Certifying the spin gap of a C₁₂H₁₂ non-Kekulé diradical with one hexagon in the Pariser–Parr–Pople model

The molecule is C₁₂H₁₂, with the SMILES [CH2]C1=CC(=C)C(=C)C(C=C)=C1[CH2]. Its 12 carbons, numbered in that order, have one π orbital each, and the 12 bonds are 1–2–3–4–5, 6–7, 8–9–10, 11–12, 2–11, 4–6, 6–8 and 8–11. The Hamiltonian is H = −t Σ hᵢⱼ + U Σ nᵢ↑nᵢ↓ + Σ Vᵢⱼ(nᵢ − 1)(nⱼ − 1), where hᵢⱼ = Σσ (c†ᵢσ cⱼσ + h.c.) hops along a bond. Here t = 2.4 eV and U = 11.26 eV. The geometry is idealized as flat, with bonds of 1.4 Å, regular rings, radial bonds from the rings and 120° angles in the chains; 11–8–9–10 is trans. The last sum has each pair of atoms once. At r Å apart, Vᵢⱼ is Ohno's form U/√(1 + (Ur/14.4)²) rounded to 0.01 eV, which at the shortest distances gives 7.59 eV at 1.40 Å, 5.25 eV at 2.425 Å and 4.68 eV at 2.80 Å.

For 12 π electrons in this finite lattice model, E(S) is the lowest energy with total spin S. Which spin lies lowest, and by how much?

Bounds are rounded outwards (lower ones down, upper ones up). Gaps and ratios come from the rounded numbers.

The Hückel levels are ±5.7144, ±3.8833, ±3.7765, ±2.2191, ±1.4833 and 0 (twice) eV, so 12 free electrons leave an open shell, with two in the two orbitals at 0 eV. That level is spanned by |1⟩ − |3⟩ + |5⟩ and |7⟩ − |8⟩ + |10⟩ + |12⟩, which share no atom. Atoms 1, 3, 5, 6, 9 and 11 form one sublattice, against six in the other, so Ovchinnikov's rule suggests S = 0. The table has the first four of the seven possible spins.

S | multiplets | free electrons | E(S) ≤ (Lanczos vector)
0 | 226,512 | −34.15 | −24.355
1 | 382,239 | −34.15 | −24.216
2 | 196,625 | −31.19 | −22.203
3 | 44,044 | −26.75 | −19.021

The trial states suggest Δ = E(1) − E(0) ≈ 0.139 eV, but a positive lower bound on Δ needs a lower bound on E(1) above −24.355 eV. We minimize ⟨H⟩ over moments for which ⟨A†B⟩ is a positive semidefinite matrix, and verify the dual solution in interval arithmetic. The sector enters as ⟨A†Z⟩ = 0 for Z = Σnᵢ − 12 and the total Sᶻ − S and S⁺, which annihilate a multiplet's top state. Moments are averaged over particle–hole conjugation. Rung 0 draws A and B from 1, cᵢσ, nᵢ, nᵢ↑nᵢ↓, cᵢ↑cᵢ↓ and the spins Sᵢ, and each later rung adds a family, all together with adjoints, spin-rotated images and i ↔ j.

rung | added | moments | seconds | E(0) ≥ | E(1) ≥ | Δ ≥ | Δ ≤
0 | – | 312 and 552 | 0.6 | −34.153 | −34.153 | −9.798 | 9.937
1 | nᵢ↓cᵢ↑ on the 12 atoms | 408 and 750 | 1.0 | −29.236 | −28.715 | −4.360 | 5.020
2 | c†ᵢσ cⱼσ′ and cᵢσ cⱼσ′ on the 12 bonds | 873 and 1859 | 8.4 | −26.302 | −25.828 | −1.473 | 2.086
3 | Sᶻᵢcⱼ↑ + S⁻ᵢcⱼ↓ on the 12 bonds | 1211 and 2535 | 18 | −25.483 | −25.301 | −0.946 | 1.267
4 | nᵢcⱼ↑ on the 12 bonds | 1745 and 3620 | 44 | −25.273 | −25.033 | −0.678 | 1.057

No rung proves Δ > 0: the last leaves 0.817 eV between the bounds on E(1), which is 5.9 times the expected gap. The differences of each rung's two lower bounds, 0.521, 0.474, 0.182 and 0.240 eV from rung 1 on, are only estimates. At rung 2, a rotation-invariant mixture with only ⟨S²⟩ ≥ 2 has 873 moments and gives E(1) ≥ −26.268 eV, a loss of 0.440 eV. Keeping Sᶻ = 1 but dropping the condition on S⁺ gives −25.852 eV, a loss of 0.024 eV.

Some uncertified moments at rung 4, beside the trial states', are:

moment | S = 0, optimum | S = 0, trial | S = 1, optimum | S = 1, trial
⟨Sᶻ₁⟩ | 0.000 | 0.000 | 0.199 | 0.192
⟨Sᶻ₂⟩ | 0.000 | 0.000 | −0.028 | −0.045
⟨Sᶻ₃⟩ | 0.000 | 0.000 | 0.169 | 0.208
⟨Sᶻ₄⟩ | 0.000 | 0.000 | −0.028 | −0.045
⟨Sᶻ₅⟩ | 0.000 | 0.000 | 0.198 | 0.193
⟨Sᶻ₆⟩ | 0.000 | 0.000 | −0.019 | −0.036
⟨Sᶻ₇⟩ | 0.000 | 0.000 | 0.151 | 0.149
⟨Sᶻ₈⟩ | 0.000 | 0.000 | 0.131 | 0.173
⟨h₁₂⟩ | 1.315 | 1.365 | 1.304 | 1.386
⟨h₂₃⟩ | 1.067 | 1.028 | 1.065 | 1.024
⟨h₂,₁₁⟩ | 0.786 | 0.701 | 0.771 | 0.657
⟨h₃₄⟩ | 1.068 | 1.029 | 1.066 | 1.026
⟨h₄₅⟩ | 1.317 | 1.366 | 1.306 | 1.387
⟨h₄₆⟩ | 0.781 | 0.697 | 0.766 | 0.653
⟨h₆₇⟩ | 1.387 | 1.436 | 1.382 | 1.468
⟨h₆₈⟩ | 0.958 | 0.914 | 0.949 | 0.900
electrons per orbital at −2.2191 | 1.916 | 1.905 | 1.911 | 1.908
electrons per orbital at −1.4833 | 1.861 | 1.813 | 1.792 | 1.829
electrons per orbital at 0.0000 | 1.000 | 1.000 | 1.000 | 1.000
electrons per orbital at 1.4833 | 0.139 | 0.187 | 0.208 | 0.170

For the plain Hubbard model on the same graph, in units of t, the first rungs give these lower bounds on Δ.

model | E(0) ≤ | E(1) ≤ | difference | rung 1 | rung 2 | rung 3
Hubbard, U = 1t | −11.639 | −11.620 | 0.019 | −0.156 | −0.155 | −0.056
Hubbard, U = 2t | −9.548 | −9.498 | 0.050 | −0.454 | −0.439 | −0.149
Hubbard, U = 4t | −6.620 | −6.547 | 0.073 | −0.895 | −0.806 | −0.284